Casimir bounds for Mn₈ as a butterfly with four outer sites

Sites 1, 2 are Mn³⁺ (s = 2); sites 3…8 are Mn⁴⁺ (s = 3/2). H = Σ J Sᵢ·Sⱼ over 13 bonds (model values, cm⁻¹):
J = 40 on 1–3, 1–4, 1–5, 1–6, 2–3, 2–4, 2–7, 2–8
J = 20 on 3–5, 3–7, 4–6, 4–8
J = 12 on 1–2
Bound E₀, the lowest of its 102,400 energies, by splitting H into solvable pieces.

Bounds are rounded outwards (lower ones down, upper ones up). Gaps, the slack and its shares come from the printed numbers.

If H is a sum of pieces, E₀ is at least the sum of their lowest eigenvalues. S(A) sums the spins on the sites A, so S(A)² = Σ s(s+1) + 2Σ Sᵢ·Sⱼ. Two such spins of sizes a and b, coupled to c (written a ⊗ b → c), have S(A)·S(B) = [c(c+1) − a(a+1) − b(b+1)]/2. Images are under the 4 symmetries generated by (3 4)(5 6)(7 8) and (1 2)(5 7)(6 8).

Minimizing each bond, E₀ ≥ −12×2×(2 + 1) − 8×40×(3/2)×(2 + 1) − 4×20×(3/2)×(3/2 + 1) = −1812. That would need S₁·S(2…6) = −6 − 4×4.5 = −24, below its minimum −18.

A star is a site with some of its neighbours. A linear program shares the couplings among stars:
  6 S₁·S(2…6) ≥ −6×2×(8 + 1) = −108; likewise S₂·S(1,3,4,7,8)
  24 S₁·S(3,4,5,6) ≥ −24×2×(6 + 1) = −336; likewise S₂·S(3,4,7,8)
  10 S₃·S(1,2,5,7) ≥ −10×(3/2)×(7 + 1) = −120; likewise S₄·S(1,2,6,8)
  10 S₅·S(1,3) ≥ −10×(3/2)×(7/2 + 1) = −67.5; likewise S₆·S(1,4), S₇·S(2,3) and S₈·S(2,4)
Pairs in several pieces get their full J: 2×6 = 12 on 1–2; 24 + 10 + 6 = 40 on 1–3, 1–5; 2×10 = 20 on 3–5 (and pairs equivalent by symmetry). So E₀ ≥ −2×108 − 2×336 − 2×120 − 4×67.5 = −1398. No weights do better: ⟨Sᵢ·Sⱼ⟩ = −4 on 1–2; −3.125 on 1–3, 1–4, 2–3, 2–4; −3.875 on 1–5, 1–6, 2–7, 2–8; −2.875 on 3–5, 3–7, 4–6, 4–8 obeys all such inequalities at this energy. But it makes S(1,3,5)² = 13.5 + 2×(−3.125 − 3.875 − 2.875) = −6.25, below its minimum 0.

Adding triangles:
  8 S₁·S(3,4,5,6) ≥ −8×2×(6 + 1) = −112; likewise S₂·S(3,4,7,8)
  6 S₁·S(3,5,6) ≥ −6×2×(9/2 + 1) = −66; likewise S₁·S(4,5,6), S₂·S(3,7,8) and S₂·S(4,7,8)
  3 S(1,2,3)² ≥ 3×(1/2)×(3/2) = 2.25; likewise S(1,2,4)²
  10 S(1,3,5)² ≥ 0; likewise S(1,4,6)², S(2,3,7)² and S(2,4,8)²
Pairs in several pieces get their full J: 2×6 = 12 on 1–2; 20 + 8 + 2×6 = 40 on 1–3, 1–5 (and pairs equivalent by symmetry). Subtract the squares' s(s+1) terms, 52×6 + 86×3.75 = 634.5. So E₀ ≥ −2×112 − 4×66 + 2×2.25 − 634.5 = −1118. Bicliques such as S(1,2)·S(3,4) gain nothing.

S(A)², S(B)² and S(A)·S(B) commute, so mixed pieces are solvable too, bonded or not:
  9 S₁·S(2…6) + (3/2) S(2…6)² is least at 2 ⊗ 6 → 4: 9×(−14) + (3/2)×42 = −63 [2 images]
  28 S₁·S(3,4,5,6) + (34/7) S(3,4,5,6)² is least at 2 ⊗ 5 → 3: 28×(−12) + (34/7)×30 = −1332/7 [2 images]
  −3 S(1,5)·S(2,7) + (3/2) S(1,5)² + (3/2) S(2,7)² is least at 1/2 ⊗ 1/2 → 1: −3×(1/4) + (3/2)×(3/4) + (3/2)×(3/4) = 3/2 [2 images]
  −7 S₃·S(4,6,8) + (3/2) S(4,6,8)² is least at 3/2 ⊗ 7/2 → 5: −7×(21/4) + (3/2)×(63/4) = −105/8 [2 images]
  −(40/7) S(3,5)·S(4,6) + (15/7) S(3,5)² + (15/7) S(4,6)² is least at 3 ⊗ 3 → 6: −(40/7)×9 + (15/7)×12 + (15/7)×12 = 0 [2 images]
  −7 S₅·S₆ ≥ −7×(3/2)×(3/2) = −63/4; likewise S₇·S₈
Pairs in several pieces get their full J: 2×9 − 2×3 = 12 on 1–2; 28 + 9 + 3 = 40 on 1–3, 1–5; 3 − 3 = 0 on 1–7, 5–7; 2×68/7 + 2×3 − 2×40/7 − 2×7 = 0 on 3–4; 68/7 + 30/7 + 2×3 = 20 on 3–5; 68/7 + 3 − 40/7 − 7 = 0 on 3–6, 5–6 (and pairs equivalent by symmetry). Subtract the squares' s(s+1) terms, 9×6 + 83×(15/4) = 1461/4. So E₀ ≥ −2×63 − 2×1332/7 + 2×3/2 − 2×105/8 − 2×63/4 − 1461/4 = −6486/7.

Any state's mean energy bounds E₀ from above. A collinear state with 3…8 down frustrates 1–2, 3–5, 3–7, 4–6, 4–8 and gives −8×120 + 4×45 + 48 = −732. In a coupled state Sᵢ acts as gᵢS(A) (projection theorem), with g = 1 at first. Joining A to B adds the energy K times the product S(A)·S(B), where K = Σ J gᵢgⱼ over the bonds between them:
  Align S(3,4,7,8) to 6: g = 1/4, inner bonds 2×20×2.25 = 90.
  Align S(5,6) to 3: g = 1/2.
  S₂ with S(3,4,7,8), 2 ⊗ 6 → 4: product (20 − 6 − 42)/2 = −14, K = 4×40×(1/4) = 40, energy −560; g scales by (6 − 14)/20 = −2/5 and 7/5.
  S(2,3,4,7,8) with S(5,6), 4 ⊗ 3 → 7: product (56 − 20 − 12)/2 = 12, K = 2×20×(7/20)×(1/2) = 7, energy 84; g scales by (20 + 12)/56 = 4/7 and 3/7.
  S₁ with S(2…8), 2 ⊗ 7 → 5: product (30 − 6 − 56)/2 = −16, K = 12×(−8/35) + 2×40×(1/5) + 2×40×(3/14) = 30.4, energy −486.4.
So E₀ ≤ 90 − 560 + 84 − 486.4 = −872.4, with S = 5.

method | certified E₀ | relative gap to −896.98
13 bonds | ≥ −1812.00 | 102%
+ 78 stars | ≥ −1398.00 | 56%
+ 6 triangles | ≥ −1118.00 | 25%
+ 5 bicliques | ≥ −1118.00 | 25%
12 pieces as above | ≥ −926.58 | 3.3%
best mixed pieces found (0.1 s) | ≥ −923.56 | 3.0%
SDP, ⟨O†O⟩ ≥ 0 for O linear in the spins (10 moments, <0.1 s) | ≥ −1146.29 | 28%
SDP, O quadratic (128 moments, 0.1 s) | ≥ −900.58 | 0.40%
collinear | ≤ −732.00 | 18%
coupled | ≤ −872.40 | 2.7%
matrix-product state (54 multiplets kept, S = 5, 0.9 s) | ≤ −896.98 | 0

Uncertified ⟨Sᵢ·Sⱼ⟩, averaged over images, in the matrix-product state (coupled state in brackets): 3.06 (3.66) on 1–2, −3.33 (−3.35) on 1–3, −3.56 (−3.46) on 1–5, 2.10 (2.18) on 3–5. The last split's slack, −896.98 + 926.58 = 29.6, divides among its pieces by how far their means in that state (from unrounded correlations) exceed their minima:
piece | mean | minimum | share with images
−3 S(1,5)·S(2,7) + 1.5 S(1,5)² + 1.5 S(2,7)² | 6.4 | 1.5 | 33%
9 S₁·S(2…6) + 1.5 S(2…6)² | −59.5 | −63 | 24%
−7 S₃·S(4,6,8) + 1.5 S(4,6,8)² | −10.0 | −13.125 | 21%
28 S₁·S(3,4,5,6) + (34/7) S(3,4,5,6)² | −187.4 | −1332/7 | 19%
−(40/7) S(3,5)·S(4,6) + (15/7) S(3,5)² + (15/7) S(4,6)² | 0.42 | 0 | 3%
−7 S₅·S₆ | −15.7499 | −15.75 | <0.5%